A one-dimensional cluster A₂BC with contact forces

The real line holds two bosons A of mass 3, one particle B of mass 1 and a fixed centre C. H = Σpᵢ²/2mᵢ + Σgᵢⱼδ(xᵢ − xⱼ) over six pairs (ħ = 1), where g(AA) = 1, g(AB) = −1, g(AC) = −1 and g(BC) = −3. Is A₂BC stable, and where is the bottom E of its spectrum?

Decimal bounds, including those on the margin of stability, are rounded outwards (lower ones down, upper ones up). Percentages come from the printed bounds.

A pair of reduced mass μ has the cusp exp(−κ|x|), with κ = −μg: κ(AA) = −1 × 3/2 = −3/2, κ(AB) = 1 × 3/4 = 3/4, κ(AC) = 1 × 3 = 3 and κ(BC) = 3 × 1 = 3. So AB is bound at −½ × 3/4 × 1 = −3/8, AC is bound at −½ × 3 × 1 = −3/2 and BC is bound at −½ × 3 × 3 = −9/2.

Share each particle's kinetic energy equally among its attractive pairs (two for A, three for B), which then have reduced masses μ(AB) = 2, μ(AC) = 6 and μ(BC) = 3. Dropping the AA repulsion leaves E ≥ −Σμg²/2 = −43/2 = −21.5000.

Barta: E is at least the least Hψ/ψ of any positive ψ. The product ψ of the six cusps cancels every δ, and decays in each gap at the rate a = Σκ of the pairs spanning it. With vᵢ = −∂ᵢ ln ψ/mᵢ, the six orderings up to reflection have
ordering | a | v | Hψ/ψ = −Σ½mv² | probability
AABC | 9/4, 15/2, 9 | −3/4, −7/4, −3/2, 0 | −27/32 − 147/32 − 9/8 = −105/16 | 7/96
AACB | 9/4, 15/2, 9/2 | −3/4, −7/4, 0, 9/2 | −27/32 − 147/32 − 81/8 = −249/16 | 7/48
ABAC | 9/4, 21/4, 9 | −3/4, −3, −5/4, 0 | −27/32 − 9/2 − 75/32 = −123/16 | 5/48
ABCA | 9/4, 21/4, 9/4 | −3/4, −3, 0, 3/4 | −27/32 − 9/2 − 27/32 = −99/16 | 5/12
ACAB | 9/4, 21/4, 9/2 | −3/4, 0, 1/4, 9/2 | −27/32 − 3/32 − 81/8 = −177/16 | 5/24
BAAC | 9/2, 21/4, 9 | −9/2, −1/4, −5/4, 0 | −81/8 − 3/32 − 75/32 = −201/16 | 5/96
The least value, in AACB, proves E ≥ −249/16 = −15.5625. The probabilities go as 1/Πa, and averaging gives E ≤ −1163/128 ≤ −9.0859.

The v need not be a gradient. Squaring ∂ᵢ + mᵢvᵢ proves E ≥ −max Σ½mv² whenever the separation speeds of two neighbours, before and after their exchange, add up to at least −2g: −2 for AA, 2 for AB, 2 for AC and 6 for BC. The centre C keeps v = 0. The optimum rounds to this, with v reversed and negated in mirror images.
ordering | v | Σ½mv²
AABC | −0.91, −1.91, −2.49, 0 | 9.81435
AACB | −0.49, −1.49, 0, 3.51 | 9.85035
ABAC | −1.46, −3.38, −0.8, 0 | 9.8696
ABCA | −1.46, −3, 0, 1.2 | 9.8574
ACAB | −0.91, 0, 0.51, 4.05 | 9.83355
BAAC | −4.01, −0.09, −1.09, 0 | 9.83435
In ACAB, for instance, AC has 0.91 + 1.09 = 2 with CAAB, CA has 0.51 + 1.49 = 2 with AACB and AB has 3.54 − 1.54 = 2 with ACBA. Hence E ≥ −9.8696.

For an upper bound, let the rate in a gap depend freely on the two groups that it separates: a = 3.1 for A–ABC, 4 for B–A₂C, 9.6 for C–A₂B, 7.6 for A₂–BC and 6 for AB–AC.
ordering | probability, rounded to sum to 1 | v | Σ½mv² | contacts Σga
AABC | 0.0793 | −31/30, −1.5, −2, 0 | 6.977 | 3.1 − 7.6 − 28.8 = −33.3
AACB | 0.1903 | −31/30, −1.5, 0, 4 | 12.98 | 3.1 − 7.6 − 12 = −16.5
ABAC | 0.1004 | −31/30, −2.9, −1.2, 0 | 7.967 | −3.1 − 6 − 9.6 = −18.7
ABCA | 0.3111 | −31/30, −2.9, 0, 31/30 | 7.408 | −3.1 − 18 − 3.1 = −24.2
ACAB | 0.2411 | −31/30, 0, 2/3, 4 | 10.27 | −3.1 − 6 − 4 = −13.1
BAAC | 0.0778 | −4, −2/3, −1.2, 0 | 10.83 | −4 + 6 − 9.6 = −7.6
The unrounded entries give E ≤ −9.4903, and sums of 3, 8 and 24 such functions, with identical particles told apart and then symmetrized, give −9.5435, −9.5729 and −9.5861 (0.71 s).

Against E ≤ −9.5861, relative gaps are 124% for shared kinetic energy, 62% for Barta and 2.7% for the unrounded v, whose bound is −9.8451 (10 ms). Dropping the AA repulsion lowers that to −11.310. Uncertified, the optimum's multipliers (and the trial state) give probability 0.240 (0.289) to ABCA, 0.259 (0.245) to ACAB and 0.244 (0.210) to AACB, the trial state's three likeliest orderings, while ⟨δ⟩ is 0.97 (1.22) for AA, 2.09 (1.92) for AB, 3.02 (3.12) for AC and 3.48 (3.43) for BC.

The same bound on the fragments gives thresholds of at least −7.8516 for A + ABC, −9/2 for A₂ + BC, at least −2.0834 for B + A₂C, −15/8 for AB + AC and at least −0.8188 for C + A₂B. So A₂BC is stable, by at least 1.7345, or about 18% of |E|.